Density-matrix bounds for H₂AlF along its umbrella motion at Al, (8e, 8o)

The model geometry is planar C2v, with these bond lengths in Å: Al–F 1.67; each Al–H 1.58. Angle: H1–Al–H2 126°. The three bonds of Al make equal angles θ with a plane through it, and are tilted rigidly, at fixed azimuths, to θ = 0°, 10°, 15°, 20°, 25°, 30° and 40°. At each point H is the Coulomb Hamiltonian of 8 electrons in the 8 natural orbitals of a ¹A′ CASSCF/cc-pVDZ solution, with 8 inner orbitals (6 a′, 2 a″) kept full. This finite model is defined by its integrals in double precision, and its lower bounds say nothing about the continuum.

Orbitals at 10° (Cs labels; main atomic weights; outer means beyond the valence shells):
1 (a′): σ(Al–F); F 2p 57%, Al 3s 24%
2 (a′): F 2p
3 (a′): σ(Al–H); H 1s 37%, F 2p 31%, Al 3s 14%
4 (a″): σ(Al–H); H 1s 63%, Al 3p 34%
5 (a′): σ*(Al–H); Al 3s 50%, H 1s 38%
6 (a′): outer F p
7 (a″): σ*(Al–H); Al 3p 51%, H 1s 34%, non-valence 14%
8 (a′): partly outer

E(θ) is H's lowest singlet eigenvalue, in millihartree (mEh) from −342.568 hartree. The correlation energy will mean its depth below the restricted Hartree–Fock solution of H that is reached from Φ, the closed-shell determinant of these orbitals with most weight in that state. How do the lower bounds hold up along this path, and do MP2 or coupled cluster fall below them?

Energy bounds are rounded outwards (lower ones down, upper ones up), and MP2, CCSD and CCSD(T) energies towards E. The bounds' gaps, and the percentages that follow, come from the printed numbers.

⟨H⟩ is linear in the one- and two-electron density matrices (the moments), so its minimum under conditions that every state obeys is a lower bound, here certified in interval arithmetic. The minimizing moments are called the optimum. With annihilators a, occupations n = a†a and their total N, ⟨B†B⟩ ≥ 0 for any linear combination B of monomials aa (D), a†a† (Q) or a†a (G). For aaa (T1) or a†aa (T2), the three-electron terms cancel in ⟨B†B + BB†⟩ ≥ 0. The moments are spin-invariant, and obey the sum rules ⟨X(N − 8)⟩ = ⟨XS_z⟩ = 0 for X = 1 or a†a.

Full CI gives the trial state Ψ (¹A′), which is numerically exact, so the gaps below are the lower bounds' own slack.
θ | natural occupations | weight of Φ | correlation energy | E ≤
0° | 1.99 1.98 1.98 1.97 0.03 0.02 0.01 0.01 | 0.96 | 78.8 | −87.241
10° | 1.98 1.98 1.98 1.97 0.03 0.02 0.02 0.02 | 0.96 | 80.1 | −79.943
15° | 1.98 1.98 1.98 1.97 0.04 0.02 0.02 0.02 | 0.96 | 81.8 | −70.700
20° | 1.98 1.98 1.97 1.96 0.04 0.02 0.02 0.02 | 0.95 | 84.1 | −57.529
25° | 1.98 1.98 1.97 1.96 0.05 0.02 0.02 0.02 | 0.95 | 87.3 | −40.192
30° | 1.98 1.98 1.96 1.95 0.06 0.03 0.02 0.02 | 0.94 | 91.5 | −18.377
40° | 1.98 1.98 1.94 1.92 0.10 0.05 0.02 0.02 | 0.91 | 104 | 40.252

Lower bounds, with each gap as a share of the correlation energy:
θ | DQ | DQG | DQG+T1 | DQG+T1+T2
0° | −228.1 (179%) | −89.242 (2.5%) | −87.873 (0.80%) | −87.352 (0.14%)
10° | −222.7 (178%) | −82.08 (2.7%) | −80.623 (0.85%) | −80.055 (0.14%)
15° | −215.9 (178%) | −73.00 (2.8%) | −71.429 (0.89%) | −70.813 (0.14%)
20° | −206.6 (177%) | −60.08 (3.0%) | −58.328 (0.95%) | −57.644 (0.14%)
25° | −194.7 (177%) | −43.09 (3.3%) | −41.092 (1.0%) | −40.311 (0.14%)
30° | −180.4 (177%) | −21.75 (3.7%) | −19.423 (1.1%) | −18.502 (0.14%)
40° | −146.4 (179%) | 35.33 (4.7%) | 38.664 (1.5%) | 40.095 (0.15%)
mean seconds | 0.1 | 0.2 | 0.5 | 4.4

Next is the DQG optimum, uncertified. An eigenvalue is the least value of a condition's mean square over B with coefficients of norm 1 (– if above −10⁻⁵).
θ | DQG gap | largest difference from Ψ's occupations | T1 eigenvalue | T2 eigenvalue | gap closed by T1
0° | 2.001 | 0.0013 | −0.0042 | −0.0081 | 68%
10° | 2.137 | 0.0016 | −0.0043 | −0.0090 | 68%
15° | 2.30 | 0.0020 | −0.0039 | −0.0089 | 68%
20° | 2.551 | 0.0027 | −0.0038 | −0.0091 | 69%
25° | 2.898 | 0.0036 | −0.0038 | −0.0086 | 69%
30° | 3.373 | 0.0052 | −0.0041 | −0.0083 | 69%
40° | 4.922 | 0.012 | −0.0057 | −0.0083 | 68%

At 10°, Ψ has the leading weights |22220000⟩ 0.959, |22111010⟩ 0.0065, |22202000⟩ 0.0063 (digits are occupations of that point's natural orbitals, in order). The DQG optimum violates T1, for example on orbitals 3, 4 [σ(Al–H)], 5, 7 [σ*(Al–H)] and 8 [partly outer]. Take B₁ = a₈↑a₇↑a₄↑ and B₂ = a₈↑a₅↑a₃↑ (braces are anticommutators).
rounded mean of | Ψ | DQG
{B₁†, B₁} = n₄↑n₇↑n₈↑ + (1−n₄↑)(1−n₇↑)(1−n₈↑) = 1 − n₄↑ − n₇↑ − n₈↑ + n₄↑n₇↑ + n₄↑n₈↑ + n₇↑n₈↑ | 0.0089 | 0.0102
{B₂†, B₂} = n₃↑n₅↑n₈↑ + (1−n₃↑)(1−n₅↑)(1−n₈↑) | 0.0024 | 0.0002
{B₁†, B₂} = [n₈↑ + (1−n₈↑)]a†₄↑a†₇↑a₅↑a₃↑ = a†₄↑a†₇↑a₅↑a₃↑ | 0.0045 | 0.0043
In the last column the cross term's size exceeds the Cauchy–Schwarz limit √(0.0102×0.0002) = 0.0014. For B = B₁ − 2B₂, ⟨B†B + BB†⟩ = 0.0102 + 4×0.0002 − 4×0.0043 = −0.0062, against 0.0005 in Ψ. Alone, this 2×2 block gives E ≥ −82.03, closing 2.3% of the gap.

That optimum also violates T2, for example on orbitals 5, 7 [σ*(Al–H)] and 8 [partly outer]. Take B₁ = a†₅↓a₈↑a₇↑ and B₂ = a†₇↓a₈↑a₅↑.
rounded mean of | Ψ | DQG
{B₁†, B₁} = (1−n₅↓)n₇↑n₈↑ + n₅↓(1−n₇↑)(1−n₈↑) = n₅↓ − n₅↓n₇↑ − n₅↓n₈↑ + n₇↑n₈↑ | 0.0110 | 0.0147
{B₂†, B₂} = n₅↑(1−n₇↓)n₈↑ + (1−n₅↑)n₇↓(1−n₈↑) | 0.0030 | 0.0015
{B₁†, B₂} = −[n₈↑ + (1−n₈↑)]a†₇↑a†₇↓a₅↓a₅↑ = −a†₇↑a†₇↓a₅↓a₅↑ | −0.0052 | −0.0056
In the last column the cross term's size exceeds the Cauchy–Schwarz limit √(0.0147×0.0015) = 0.0047. For B = B₁ + 2B₂, ⟨B†B + BB†⟩ = 0.0147 + 4×0.0015 − 4×0.0056 = −0.0017, against 0.0022 in Ψ. Alone, this 2×2 block gains next to nothing.

At 40°, where the DQG gap is largest in mEh, Ψ has the leading weights |22220000⟩ 0.914, |22111100⟩ 0.028, |22202000⟩ 0.020. The DQG optimum violates T1, for example on orbitals 1 [on F], 2 [F 2p], 4 [σ(Al–H)] and 8 [outer F p]. Take B₁ = a₈↑a₄↑a₂↑ and B₂ = a₈↑a₄↑a₁↑.
rounded mean of | Ψ | DQG
{B₁†, B₁} = n₂↑n₄↑n₈↑ + (1−n₂↑)(1−n₄↑)(1−n₈↑) = 1 − n₂↑ − n₄↑ − n₈↑ + n₂↑n₄↑ + n₂↑n₈↑ + n₄↑n₈↑ | 0.0050 | 0.0025
{B₂†, B₂} = n₁↑n₄↑n₈↑ + (1−n₁↑)(1−n₄↑)(1−n₈↑) | 0.0017 | −0.0007
{B₁†, B₂} = [n₄↑n₈↑ − (1−n₄↑)(1−n₈↑)]a†₂↑a₁↑ = −(1 − n₄↑ − n₈↑)a†₂↑a₁↑ | 0.0022 | 0.0030
The last column's −0.0007 for B₂ is already impossible, and the cross term makes it worse. For B = B₁ − B₂, ⟨B†B + BB†⟩ = 0.0025 − 0.0007 − 2×0.0030 = −0.0042, against 0.0023 in Ψ. Alone, this 2×2 block gives E ≥ 35.40, closing 1.4% of the gap.

That optimum also violates T2, for example on orbitals 5, 6 [σ*(Al–H)]. For B = a†₆↓a₆↑a₅↑, {B†, B} = n₅↑n₆↑(1−n₆↓) + (1−n₅↑)(1−n₆↑)n₆↓ = n₆↓ + n₅↑n₆↑ − n₅↑n₆↓ − n₆↑n₆↓ has the mean 0.0007 in Ψ, but −0.0015 in that optimum. Alone, this inequality gives E ≥ 35.37, closing 0.8% of the gap.

MP2, CCSD (iterated from the CISD amplitudes) and CCSD(T) are floating-point values for the same H, on the restricted Hartree–Fock solution that Φ relaxes to.
θ | HOMO–LUMO gap (hartree) | MP2 | CCSD | CCSD(T)
0° | 0.84 | −70.0 | −86.90 | −87.131
10° | 0.81 | −62.1 | −79.60 | −79.833
15° | 0.78 | −52.2 | −70.35 | −70.590
20° | 0.73 | −37.9 | −57.16 | −57.419
25° | 0.68 | −19.1 | −39.80 | −40.082
30° | 0.62 | 4.6 | −17.95 | −18.267
40° | 0.49 | 69.3 | 40.89 | 40.375
All the values shown lie above the upper bounds, and so above E.

One point's lower bound and another's upper bound enclose E(40°) − E(0°), which the trial energies put at 127.493.
conditions | at least | at most | width over that
DQG | 35.33 − (−87.241) = 122.571 | 40.252 − (−89.242) = 129.494 | 5.4%
DQG+T1 | 38.664 − (−87.241) = 125.905 | 40.252 − (−87.873) = 128.125 | 1.7%
DQG+T1+T2 | 40.095 − (−87.241) = 127.336 | 40.252 − (−87.352) = 127.604 | 0.21%
DQG proves that 0° is the lowest of these points in this orbital space, whereas DQ cannot rule out 10°, 15°, 20°, 25°, 30° or 40°.